Klein–Gordon levels of a spinless particle in the sech well, from both sides

In the continuum in three dimensions (ħ = c = 1, unit mass), (E − V)²ψ = (1 − ∇²)ψ with V = −1.2 sech(0.4r). Bound the lowest positive E for ℓ = 0, ℓ = 1 and ℓ = 2. Errors are relative to the binding energy 1 − E.

Bounds are rounded outwards (lower ones down, upper ones up). Errors come from the printed numbers.

In each sector, and for any φ(r), completing a square gives 1 − ∇² ≥ M = 1 + φ′ + (2ℓ + 2)φ/r − φ². A solution needs (E − V)² ≥ M somewhere, and V ≤ 0, so E ≥ inf L with L = V + √M. From above, a trial energy E < 1 is at or above the level once ⟨(E − V)²⟩ ≥ 1 + ⟨p²⟩ in some state, so any reduced radial function u gives E ≤ ⟨V⟩ + √(1 + ⟨p²⟩ − ⟨V²⟩ + ⟨V⟩²). From a simple start, and with coefficients from convex optimization, each step adds the term that does best and can be rounded and proved in interval arithmetic, with near ties going to the shorter formula. A few of the others, picked by rank, are compared with it, using unrounded and uncertified optima. The tables give L at a few radii, the lower bound's error, and the time to round and prove it. Errors are measured from the middle of a validated node count's interval.

Take ℓ = 0.
1. With φ = 0.6, M = 1.2/r + 0.64 and L ≥ 0.187, tightest at r ≈ 1.5.
2. Adding r/(25 + r²) removes 96% of the error. That gain would be 94% as large with r e^(−0.2r) and 22% with r e^(−0.5r). With φ = 0.05 + 9.48r/(25 + r²), M = 0.1/r + 0.9975 + 28.44/(25 + r²) − 0.948r/(25 + r²) − 108.8304r²/(25 + r²)² and L ≥ 0.3005, tightest at r ≈ 1.2 and 3.9.
3. Adding r/√(4 + r²) removes 78% of the error. That gain would be 96% as large with r/(4 + r²) and 34% with r/(2 + r). The constant drops out. With φ = 8r/(25 + r²) + 0.213r/√(4 + r²), M = 1 + 0.639/√(4 + r²) − 0.045369r²/(4 + r²) + 24/(25 + r²) − 0.213r²/(4 + r²)^(3/2) − 3.408r²/((25 + r²)√(4 + r²)) − 80r²/(25 + r²)² and L ≥ 0.3046, tightest at r ≈ 1.4.
4. Adding r/√(1 + r²) removes 47% of the error. That gain would be 86% as large with r/(1 + r²) and 1.5% with r e^(−5r). With φ = 7.6r/(25 + r²) + 0.281r/√(4 + r²) − 0.0226r/√(1 + r²), φ′ + 2φ/r = 7.6(75 + r²)/(25 + r²)² + 0.562(6 + r²)/(4 + r²)^(3/2) − 0.0226(3 + 2r²)/(1 + r²)^(3/2) and L ≥ 0.30513, tightest at r ≈ 1.6 and 3.5.
A node count gives 0.3057309 < E < 0.3057310.
step | L(0.4) | L(0.99) | L(1.7) | L(2.7) | L(4) | error | time
1 | 0.723 | 0.249 | 0.193 | 0.311 | 0.504 | 17% | 20 ms
2 | 0.3434 | 0.3022 | 0.3029 | 0.3061 | 0.3011 | 0.75% | 70 ms
3 | 0.3087 | 0.3056 | 0.3049 | 0.3060 | 0.3058 | 0.16% | 0.1 s
4 | 0.30592 | 0.30590 | 0.30518 | 0.30573 | 0.30629 | 0.087% | 0.2 s
u = r e^(−0.68r) has ⟨p²⟩ = 0.4624, ⟨V⟩ ≈ −0.8533 and ⟨V²⟩ ≈ 0.7908, so the root is about 1.1831 and E ≤ 0.330 (3.5%). u = r e^(−1.26√(r² + 9)) has ⟨p²⟩ ≈ 0.4747900, ⟨V⟩ ≈ −0.8926117 and ⟨V²⟩ ≈ 0.8354146, so the root is about 1.1983869 and E ≤ 0.305776 (0.0065%). The Schrödinger level, near 0.3436 with its rest mass, is too high by about 5.5%.

Take ℓ = 1.
1. With φ = 0.8, M = 3.2/r + 0.36 and L ≥ 0.497, tightest at r ≈ 2.2.
2. Adding r/(25 + r²) removes 96% of the error. That gain would be 96% as large with r e^(−0.2r). With φ = 0.08 + 9.22r/(25 + r²), M = 0.32/r + 0.9936 + 46.1/(25 + r²) − 1.4752r/(25 + r²) − 103.4484r²/(25 + r²)² and L ≥ 0.5685, tightest at r ≈ 1.8 and 4.0.
3. Adding r/√(4 + r²) removes 62% of the error. That gain would be 99% as large with r e^(−2r). The constant drops out. With φ = 7.7r/(25 + r²) + 0.2547r/√(4 + r²), M = 1 + 1.2735/√(4 + r²) − 0.06487209r²/(4 + r²) + 38.5/(25 + r²) − 0.2547r²/(4 + r²)^(3/2) − 3.92238r²/((25 + r²)√(4 + r²)) − 74.69r²/(25 + r²)² and L ≥ 0.5703, tightest at r ≈ 1.9 and 3.9.
A node count gives 0.5713844 < E < 0.5713845.
step | L(0.9) | L(1.7) | L(2.5) | L(3.7) | L(6) | error | time
1 | 0.853 | 0.530 | 0.503 | 0.587 | 0.729 | 17% | 30 ms
2 | 0.5937 | 0.5688 | 0.5702 | 0.5689 | 0.5944 | 0.67% | 60 ms
3 | 0.5752 | 0.5704 | 0.5709 | 0.5704 | 0.5898 | 0.25% | 0.1 s
u = r² e^(−0.82r) has ⟨p²⟩ = 0.6724, ⟨V⟩ ≈ −0.6847 and ⟨V²⟩ ≈ 0.5322, so the root is about 1.2685 and E ≤ 0.584 (2.9%). u = r² e^(−1.15√(r² + 6.25)) has ⟨p²⟩ ≈ 0.6988019, ⟨V⟩ ≈ −0.7137789 and ⟨V²⟩ ≈ 0.5565183, so the root is about 1.2852097 and E ≤ 0.571431 (0.011%).

Take ℓ = 2.
1. With φ = 0.7, M = 4.2/r + 0.51 and L ≥ 0.701, tightest at r ≈ 2.4.
2. Adding r/(25 + r²) removes 97% of the error. That gain would be 99.5% as large with r e^(−0.2r). With φ = 0.12 + 8.52r/(25 + r²), M = 0.72/r + 0.9856 + 59.64/(25 + r²) − 2.0448r/(25 + r²) − 89.6304r²/(25 + r²)² and L ≥ 0.7857, tightest at r ≈ 2.3 and 4.6.
3. Adding r/√(4 + r²) removes 49% of the error. That gain would be 78% as large with r e^(−2r). The constant drops out. With φ = 6.2r/(25 + r²) + 0.391r/√(4 + r²), M = 1 + 2.737/√(4 + r²) − 0.152881r²/(4 + r²) + 43.4/(25 + r²) − 0.391r²/(4 + r²)^(3/2) − 4.8484r²/((25 + r²)√(4 + r²)) − 50.84r²/(25 + r²)² and L ≥ 0.7868, tightest at r ≈ 2.5 and 5.4.
A node count gives 0.787940 < E < 0.787941.
step | L(1) | L(2.3) | L(3.4) | L(4.8) | L(7) | error | time
1 | 1.060 | 0.703 | 0.743 | 0.832 | 0.908 | 41% | 30 ms
2 | 0.8363 | 0.7857 | 0.7871 | 0.7860 | 0.8027 | 1.1% | 60 ms
3 | 0.8055 | 0.7870 | 0.7879 | 0.7872 | 0.7903 | 0.54% | 0.1 s
u = r³ e^(−0.89r) has ⟨p²⟩ = 0.7921, ⟨V⟩ ≈ −0.52547 and ⟨V²⟩ ≈ 0.33101, so the root is about 1.31803 and E ≤ 0.7926 (2.2%). u = r^3.88 e^(−1.16r) has ⟨p²⟩ ≈ 0.814682, ⟨V⟩ ≈ −0.542005 and ⟨V²⟩ ≈ 0.339287, so the root is about 1.330099 and E ≤ 0.78810 (0.075%).

Without the node counts, the best bounds above put the steps from one of these levels to the next between 0.2645 and 0.2664, and between 0.2153 and 0.2178.